A wire with nine sharp bends

A hard-walled strip of width 1 has mitred corners. Its centre line comes from infinity, turns 90° left at A, runs 1.5, turns 75° right at B, runs 2, turns 105° right at C, runs 3.5, turns 60° left at D, runs 2.5, turns 120° left at E, runs 2, turns 90° right at F, runs 1, turns 45° left at G, runs 1, turns 45° left at H, runs 3, turns 60° right at I, and goes on for ever. Bound the eigenvalues λₙ of −∇² below the continuum's edge π².

Bounds are rounded outwards (lower ones down, upper ones up). Gaps and binding energies come from the printed numbers.

A 60° sector of radius 2 fits into the outer corner at E, out to the inner corner. The first zero of J₃ is below 6.381, so λ₁ ≤ (6.381/2)² ≤ 10.18, too high to show binding.

Let the two leads start 1/4 beyond the first and last inner corners. Cut each lead off. A hard wall at the cut raises the levels. A Robin wall with the coefficient κ = √(t − ε), where t is that lead's threshold, can only lower any level that lies below the energy ε. With ε at the edge, finite elements (Lehmann–Goerisch from below, Ritz from above) bracket the count:

lead kept, in widths | Robin levels ≥ | hard levels ≤ | count | time
0 | 7.829, 8.457, 8.783, 9.316, 9.537, 10.00 | 7.831, 8.578, 9.334, 9.689, 10.03 | 4 to 5 | 1.1 s
1/2 | 7.828, 8.532, 8.949, 9.324, 9.618, 10.00 | 7.831, 8.563, 9.314, 9.336, 9.993 | 4 to 5 | 0.8 s
3/2 | 7.829, 8.548, 9.065, 9.328, 9.687, 9.999 | 7.831, 8.553, 9.127, 9.331, 9.863, 10.02 | 5 | 0.9 s

Putting ε at each level gives the lower bounds below, and trial tails that decay at the rate κ give the upper ones. Binding is the edge minus the upper bound.

n | κ | lower | upper | binding/edge | gap/binding
1 | 1.427 | 7.8291 | 7.8306 | 20.7% | 0.074%
2 | 1.148 | 8.55055 | 8.55077 | 13.4% | 0.017%
3 | 0.88 | 9.09413 | 9.09472 | 7.85% | 0.076%
4 | 0.7344 | 9.32979 | 9.32998 | 5.47% | 0.035%
5 | 0.3545 | 9.74366 | 9.74380 | 1.27% | 0.11%

So exactly five levels lie below the edge. By the same method, a lone bend has its lowest level in [9.8208, 9.8210] at 45°, [9.7195, 9.7199] at 60°, [9.5159, 9.5166] at 75°, [9.1690, 9.1702] at 90°, [8.6429, 8.6454] at 105° and [7.9131, 7.9186] at 120°. So by the upper bounds λ₁ binds 1.05 times as strongly as the sharpest bend alone. The table gives the trial probabilities (uncertified).

n | AB | BC | CD | DE | EF | FG | GH | HI | both ends
1 | <0.1% | <0.1% | 0.2% | 44.7% | 51.0% | 3.6% | 0.5% | <0.1% | <0.1%
2 | 9.7% | 48.1% | 38.9% | <0.1% | <0.1% | <0.1% | <0.1% | <0.1% | 3.3%
3 | 40.2% | 9.3% | 11.8% | 0.1% | <0.1% | <0.1% | <0.1% | <0.1% | 38.6%
4 | <0.1% | 0.1% | 1.1% | 9.6% | 21.0% | 36.4% | 20.4% | 10.8% | 0.6%
5 | <0.1% | <0.1% | 0.7% | 1.1% | 1.8% | 2.0% | 0.2% | 38.3% | 55.9%